First hole band in a continuum model of WSe₂/MoSe₂ at 4.5°

Take a moiré period of 4.2 nm and a mass of 0.43 mₑ, rounded so that a wave p = (h, j), in reciprocal vectors 60° apart, costs 264|p|² = 264(h² + hj + j²) meV. Summing over g = (1, 0), (−1, 1), (0, −1), and with illustrative couplings, one valley's holes see −22 Σ cos(g·r + 30°). K is (1/3, 1/3). With bands E₁(k) ≤ E₂(k) ≤ …, bound the first one's width W and the gap Δ = min E₂ − max E₁.

Bounds not marked as approximate are rounded outwards (lower ones down, upper ones up), scaled squared distances up and margins down. Percentages and bounds on W and Δ come from the printed numbers.

The potential is at least −57.2, so H ≥ 264|p|² − 57.2. Using that on the waves beyond a cutoff, in the Schur complement, gives a lower matrix to set against Ritz's. At Γ and ±K, combine each wave with its turns by 120°, which takes (1, 0) to (−1, 1), and by 240°, weighted by 1, ωᵐ and ω²ᵐ, with ω = exp(2πi/3). H conserves this rotation index m, and the waves with |p|² ≤ 1/3 give these small matrices:

k | m | diagonal entry | lowest level ≤ | with more waves
Γ | 0 | 0 | 0 | [−2.8, −2.7]
Γ | 1 | – | – | [252.3, 252.4]
Γ | 2 | – | – | [252.3, 252.4]
K | 0 | 88 − 22 cos 30° ≈ 68.95 | 69.0 | [67.1, 67.2]
K | 1 | 88 − 22 cos 150° ≈ 107.05 | 107.1 | [105.1, 105.2]
K | 2 | 88 − 22 cos 270° = 88 | 88.0 | [87.5, 87.6]

Time reversal gives −K the levels of K, with m = 1 and 2 exchanged. In the whole zone |k| ≤ 1/√3, and one lower matrix serves for all levels below 244 if the omitted waves lie higher:

waves | omitted waves at least | upper − lower for E₁ and E₂ at the corners
13 | 264(√4 − 1/√3)² − 57.2 ≈ 477 | up to about 0.56
19 | 264(√7 − 1/√3)² − 57.2 ≈ 1072 | up to about 0.00095

The symmetry k → −k, the rotations and a mirror with complex conjugation leave 1/12 of the zone, a triangle with corners Γ = (0, 0), M = (1/2, 0) and K = (1/3, 1/3). Cut it into cells, and let μ ≤ E₁ be the lower matrix's least eigenvalue. For any point c, μ − 264|k − c|² is concave in k, so its least value at the corners bounds the whole cell. With rounded entries, four triangles give E₁ ≥ −3.2:

corners | μ there | c | 264 × squared distance to c | least difference
Γ, (1/4, 0), (1/12, 1/12) | −2.8, 13.3, 2.6 | Γ | 0, 16.5, 5.5 | −3.2
(1/12, 1/12), (1/4, 0), (1/6, 1/6) | 2.6, 13.3, 18.6 | (1/12, 1/12) | 0, 5.5, 5.5 | 2.6
(1/6, 1/6), M, K | 18.6, 52.2, 67.1 | (1/6, 1/6) | 0, 22.0, 22.0 | 18.6
(1/4, 0), M, (1/6, 1/6) | 13.3, 52.2, 18.6 | (1/4, 0) | 0, 16.5, 5.5 | 13.1

From above, freeze each cell's lowest state at its centre. Its energy is convex in k, so the corners prove E₁ ≤ 78.1:

corners | frozen state's energy there
Γ, M, (1/6, 1/6) | −2.0, 61.8, 18.8
(1/6, 1/6), (1/3, 1/12), (1/4, 1/4) | 19.0, 34.5, 44.9
(1/4, 1/4), (1/3, 1/12), K | 44.9, 35.5, 78.1
(1/3, 1/12), M, K | 38.2, 55.9, 76.2

E₂ is bounded from below like E₁, after adding to the lower matrix a large multiple of the projector on the centre's lowest state, which has rank one. Conversely, E₁ ≤ −2.7478 at Γ, E₁ ≥ 67.1970 at K and E₂ ≤ 74.4486 at M, so Δ ≤ 7.2516 and W ≥ 69.9448. The slack is the distance to that, as a share of it. Now bisect the worst cell repeatedly, each half keeping its parent's bound if that is better. Here the corner values and distances aren't rounded.

triangles, at most | min E₁ ≥ | max E₁ ≤ | min E₂ ≥ | W ≤ | slack | time
4 | −2.8 | 78.1 | 66.9 | 80.9 | 16% | 81 ms
16 | −2.76 | 67.86 | 73.76 | 70.62 | 0.97% | 0.3 s
64 | −2.7506 | 67.1978 | 74.4480 | 69.9484 | 0.0051% | 1.2 s

So 69.9448 ≤ W ≤ 69.9484 and 7.2502 ≤ Δ ≤ 7.2516 meV. The band is isolated, with Δ/W ≥ 0.10, and has m = 0, 0 and 0 at Γ, K and −K.

As the amplitude varies from its 22 meV, these are the lowest state's m and the least margin by which it lies below the next:

amplitude | Γ | K | −K
2 | 0, by 262 | 0, by 1.7 | 0, by 1.7
6 | 0, by 258 | 0, by 5.2 | 0, by 5.2
20 | 0, by 246 | 0, by 18 | 0, by 18
60 | 0, by 231 | 0, by 60 | 0, by 60